Two electrons in LiHe₂⁵⁺, with neighbouring nuclei 0.4 bohr apart

Nuclei of charges 3, 2 and 2 are fixed at the corners of an equilateral triangle of side 0.4 bohr. In atomic units and in the continuum, an electron has h = −∇²/2 − Σ Zₖ/rₖ. Bound the lowest level E of H = h₁ + h₂ + 1/r₁₂.

Final and intermediate bounds are rounded outwards (lower ones down, upper ones up). Gaps come from the printed bounds.

1. The united atom. Sharing the kinetic energy and the repulsion as 3/7, 2/7, 2/7 makes H an average of ions of charge 7. Their bare ground state has ⟨r₁₂⟩ = 5/16, so Bazley's projection gives E ≥ −49 + min(16/5, 147/8) = −45.8.

2. The two lowest levels e₁ and e₂ of h. With K = (κ² − ∇²)/2, each 1/rₖ is K/κ on e^(−κrₖ) and at most K/(2κ) on its K-orthogonal complement (Coulomb Sturmians). In K's inner product their normalized overlap is S = (1 + κd)e^(−κd) at distance d. So h's nth level is at least −κ²/2 if Σ Zₖ + λₙ ≤ 2κ, where λₙ is the nth largest eigenvalue of SₖₗZₗ.
At κ = 5.55, S is at most 0.3498 (d = 0.4), and λ₁ is at most the largest row sum with the weights 1, 0.77, 0.77:
nucleus 1: 3 + 3.08·0.3498 ≤ 4.078
nuclei 2 and 3: 2 + (4.54·0.3498)/0.77 ≤ 4.063
As 7 + 4.078 ≤ 2·5.55, e₁ ≥ −5.55²/2 ≥ −15.41.
At κ = 4.27, S, rounded up by less than 0.001, is 0.491, and by interlacing λ₂ is at most the largest absolute row sum after subtracting 0.490 from every S:
nucleus 1: 3·0.51 + 4·0.001 = 1.534
nuclei 2 and 3: 2·0.51 + 5·0.001 = 1.025
As 7 + 1.534 ≤ 2·4.27, e₂ ≥ −9.12. Without repulsion, E ≥ −2·15.41 = −30.82.

3. Projecting on the unknown orbital. With Δ = e₂ − e₁, the dipole sum rule limits each coordinate's variance in h's ground state to 1/(2Δ), so ⟨r₁₂⟩ ≤ √(3/Δ) for two electrons in it. Bazley's bound 2e₁ + min(√(Δ/3), Δ) rises with both levels, so their lower bounds may stand in.
E ≥ −2·15.41 + min(√(6.29/3), 6.29) ≥ −29.38.

4. A trial state. Put both electrons in (1 + s)e^(−s) at the centre of charge, with s = 5.4r. Its kinetic energy is (3/14)·5.4², its self-repulsion is (5373/12544)·5.4, and its potential is 5.4·v(s), with v = 1/s − (1/s + 19/14 + 5s/7 + s²/7)e^(−2s).
Charge 3 at distance 0.4√(12/49): s ≤ 1.0690 and v ≥ 0.55591.
Charge 4 at distance 0.4√(19/49): s ≤ 1.3451 and v ≥ 0.51813.
So E ≤ (3/7)·5.4² − 10.8·(3·0.55591 + 4·0.51813) + (5373/12544)·5.4 ≤ −25.58.

Result: −29.38 ≤ E ≤ −25.58. Relative to the trial state's total binding, 25.58, the gaps are 79.0% (united atom), 20.5% (no repulsion) and 14.9% (sum rule). A Gaussian basis gives e₁ ≈ −14.43 and e₂ ≈ −6.51 (uncertified), with which step 3 would give −27.24. Every triplet lies above −15.41 − 9.12 = −24.53, so at least 1.05 above E.